Ising network of six spins with a uniform cavity mode

With Pauli matrices X, Y, Z, and no cut-off on the quanta, whose energy is the unit,
H = h + a†a + gV(a + a†), g = 0.3,
h = 0.5(X₁ + X₂ + X₃ + X₄ + X₅ + X₆) + 0.5(Z₁Z₂ + Z₁Z₆ + Z₂Z₃ + Z₂Z₅ + Z₂Z₆ + Z₃Z₄ + Z₃Z₅ + Z₃Z₆ + Z₄Z₅ + Z₄Z₆ + Z₅Z₆),
V = Z₁ + Z₂ + Z₃ + Z₄ + Z₅ + Z₆.
Enclose the lowest energy E.

Bounds are rounded outwards (lower ones down, upper ones up). Gaps come from the printed numbers.

h has the lowest level −3.7744. With |A|² = A†A, dropping |a + gV|² leaves h − 0.09V² ≥ −4.022, where
V² = 6 + 2(Z₁Z₂ + Z₁Z₃ + Z₁Z₄ + Z₁Z₅ + Z₁Z₆ + Z₂Z₃ + Z₂Z₄ + Z₂Z₅ + Z₂Z₆ + Z₃Z₄ + Z₃Z₅ + Z₃Z₆ + Z₄Z₅ + Z₄Z₆ + Z₅Z₆).
The bound ignores the commutators
C = [h, V] = −i(Y₁ + Y₂ + Y₃ + Y₄ + Y₅ + Y₆),
D = [V, C] = −2(X₁ + X₂ + X₃ + X₄ + X₅ + X₆),
C†C = 6 + 2(Y₁Y₂ + Y₁Y₃ + Y₁Y₄ + Y₁Y₅ + Y₁Y₆ + Y₂Y₃ + Y₂Y₄ + Y₂Y₅ + Y₂Y₆ + Y₃Y₄ + Y₃Y₅ + Y₃Y₆ + Y₄Y₅ + Y₄Y₆ + Y₅Y₆).

Eigenstates have ⟨[H, Va]⟩ = ⟨(C − V)a − gV²⟩ = 0. Adding cg times this and its adjoint turns the square into |a + g(1 − c)V − gcC|², and leaves h − g²[(1 + c²)V² − c(1 − c)D + c²C†C]. Its lowest level, a lower bound on E for any c, is at least −3.949 at c = 0.1, −3.928 at 0.15, −3.918 at 0.2, −3.918 at 0.25 and −3.929 at 0.3 (near the best of eleven values tried, 30 ms in all). For c = 0.2 the operator is
h − 0.0936V² + 0.0144D − 0.0036C†C = −0.5832 + 0.4712(X₁ + X₂ + X₃ + X₄ + X₅ + X₆) − 0.0072(Y₁Y₂ + Y₁Y₃ + Y₁Y₄ + Y₁Y₅ + Y₁Y₆ + Y₂Y₃ + Y₂Y₄ + Y₂Y₅ + Y₂Y₆ + Y₃Y₄ + Y₃Y₅ + Y₃Y₆ + Y₄Y₅ + Y₄Y₆ + Y₅Y₆) + 0.3128(Z₁Z₂ + Z₁Z₆ + Z₂Z₃ + Z₂Z₅ + Z₂Z₆ + Z₃Z₄ + Z₃Z₅ + Z₃Z₆ + Z₄Z₅ + Z₄Z₆ + Z₅Z₆) − 0.1872(Z₁Z₃ + Z₁Z₄ + Z₁Z₅ + Z₂Z₄).

The adiabatic bound works with the coordinate q = (a + a†)/2 instead. The zero-point energy of an oscillator of frequency κ gives a†a ≥ (1 − κ²)q² − (1 − κ)/2, and what is left can be minimized at each q. The lowest level of h + 0.6qV is concave in q, so it lies above its chords, and its slope is at most 3.6 in size. At q = 0, ±0.4, …, ±2.4 it is at least −3.775, −3.854, −4.084, −4.456, −4.958, −5.579, −6.309. With κ = 0.65 the worst piece is −3.775 − 0.1975q + 0.5775q² − 0.175, at q ≈ 0.171, so E ≥ −3.967. A finer and wider grid gives −3.926 at κ = 0.7, and a coherent state at q = 0 gives E ≤ −3.774.

Ritz gives −3.848 with 1 quantum, −3.8590 with 2 and −3.861029 with 4. From below, E ≥ x if every 64×64 pivot Fₙ = h + n − x − (n + 1)g²VFₙ₊₁⁻¹V is positive, where a completed square shows Fₙ ≥ n/2 for large n. With that and Ritz at 23 quanta, E is in [−3.8610709, −3.8610708] (0.1 s). Relative to the shift from h's level (≈ 0.0867) the gaps are 186% (square), 66% (commutator) and 75% (adiabatic).

uncertified means | h | V² | D | C†C
lowest level at c = 0 | −3.73 | 3.24 | 10.43 | 9.32
at c = 0.2 | −3.74 | 3.10 | 10.26 | 9.55
Ritz state, with ⟨a†a⟩ ≈ 0.051 | −3.70 | 2.82 | 9.87 | 10.89

As g varies, with the lower bounds on the left:
g | square | commutator (c) | adiabatic (κ) | E | coherent state
0.075 | −3.788 | −3.782 (0.2) | −3.785 (0.98) | [−3.779, −3.778] | −3.774
0.15 | −3.830 | −3.806 (0.2) | −3.810 (0.93) | [−3.794, −3.793] | −3.774
0.225 | −3.904 | −3.848 (0.2) | −3.850 (0.85) | [−3.820, −3.819] | −3.774
0.3 | −4.022 | −3.918 (0.2) | −3.926 (0.7) | [−3.862, −3.861] | −3.774
0.45 | −4.544 | −4.300 (0.2) | −4.274 (0.15) | [−4.090, −4.089] | −3.820
0.6 | −7.920 | −7.893 (0.05) | −8.273 (0) | [−7.793, −7.792] | −7.772